Thermal correlation of the spin-½ Heisenberg antiferromagnet on the quartz net with two types of bond at T = 8

The infinite quartz net has sites A, B and C in each cell (x,y,z). With a bare letter meaning cell 0, the bonds of type 1 are the translates of A–B(−1,0,0), A–C(−1,0,−1) and B–C; those of type 2 are the translates of A–B, A–C(0,−1,−1) and B–C(0,−1,0). Each site has Pauli matrices σ = (X, Y, Z), and H is the sum of σᵢ·σⱼ over bonds of type 1 and (1/4) σᵢ·σⱼ over bonds of type 2. Bound ⟨Z₁Z₂⟩, where spin 1 is on A and spin 2 is on B(−1,0,0), in any equilibrium state at temperature T = 8 that has all of H's symmetries.

Bounds are rounded outwards (lower ones down, upper ones up), unless marked "about". Gaps come from the printed numbers.

In equilibrium no local operator a can lower the free energy, which gives the energy–entropy balance ⟨a†[H,a]⟩/T ≥ ⟨a†a⟩ ln(⟨a†a⟩/⟨aa†⟩). The right side is convex, and so at least its tangent (1 + t)⟨a†a⟩ − c⟨aa†⟩ whenever c ≥ eᵗ.

Number the nearby sites 3 = C(−1,0,−1), 4 = B, 5 = C(0,−1,−1), 6 = C(−1,0,0), 7 = A(−1,0,0), 8 = C(−1,−1,0). Then [H, Z₁] = −2iY₁X₂ + 2iX₁Y₂ − 2iY₁X₃ + 2iX₁Y₃ − (1/2)iY₁X₄ + (1/2)iX₁Y₄ − (1/2)iY₁X₅ + (1/2)iX₁Y₅, and so on. Symmetry, with complex conjugation, reduces the averages needed below to m₁ = ⟨Z₁Z₂⟩, m₂ = ⟨Z₁Z₄⟩, m₃ = ⟨Z₂Z₃⟩, m₄ = ⟨Z₂Z₄⟩ and m₅ = ⟨Z₂Z₅⟩. Each inequality is scaled to whole numbers.

For a lower bound:
a = X₂ − X₁ − iY₁Z₂ + iZ₁Y₂ has ⟨a†a⟩ = 4 − 12m₁, ⟨aa†⟩ = 4 + 4m₁ and ⟨a†[H,a]⟩ = 16 − 72m₁ − 12m₂ + 24m₃ + 6m₄ + 6m₅, and with t = 1, c = 11/4 gives 20 + 104m₁ − 6m₂ + 12m₃ + 3m₄ + 3m₅ ≥ 0.
The positive operator (1 − X₂X₅)(1 + X₁X₅) gives 1 − m₁ + m₂ − m₅ ≥ 0.
The positive operator (1 − X₂X₄)(1 + X₁X₄) gives 1 − m₁ + m₂ − m₄ ≥ 0.
The positive operator (1 − X₂X₃)(1 − Y₂Y₃) gives 1 − 3m₃ ≥ 0.
Added with weights 1, 3, 3, 4, these make 30 + 98m₁ ≥ 0. So m₁ ≥ −15/49, about −0.306.

For an upper bound:
a = X₁X₂ + Y₁Y₂ + Z₁Z₂ has ⟨a†a⟩ = 3 − 6m₁, ⟨aa†⟩ = 3 − 6m₁ and ⟨a†[H,a]⟩ = −24m₁ − 12m₂ + 24m₃ + 6m₄ + 6m₅, and with t = 0, c = 1 gives −4m₁ − 2m₂ + 4m₃ + m₄ + m₅ ≥ 0.
a = X₂ − X₁ + iY₁Z₂ − iZ₁Y₂ has ⟨a†a⟩ = 4 + 4m₁, ⟨aa†⟩ = 4 − 12m₁ and ⟨a†[H,a]⟩ = −16 − 40m₁ − 12m₂ − 8m₃ − 2m₄ − 2m₅, and with t = 0, c = 1 gives −8 − 84m₁ − 6m₂ − 4m₃ − m₄ − m₅ ≥ 0.
Added with weights 1, 1, these make −8 − 88m₁ − 8m₂ ≥ 0. As no m exceeds 1 in size, m₁ ≤ 0.

Imposing this for every a on k connected sites, at 12 equally spaced t up to ±0.6875, with stationarity and positive density matrices on k + 1 sites, is a semidefinite program. Gaps are relative to the size of a 14-site cluster's uncertified −0.14.
k | shapes of k sites | unknown averages | m₁ ≥ | m₁ ≤ | gap | time
1 | 1 | 2 | −1.000 | 0.252 | 894% | 0.1 s
2 | 2 | 6 | −0.257 | −0.089 | 120% | 0.2 s
3 | 4 | 72 | −0.180 | −0.109 | 51% | 2 s

At k = 3, the range is [−0.667, 0.334] without the balance inequalities, [−0.566, −0.108] with only the negative t, [−0.181, −0.087] with only the positive t, and [−0.185, −0.108] with four t up to ±0.5625. Leaving out stationarity changes neither end by as much as 0.001. At other temperatures, with the t spaced to suit, it is [−0.034, −0.030] at T = 32, [−0.075, −0.059] at T = 16, [−0.439, −0.163] at T = 4 and [−0.645, −0.190] at T = 2.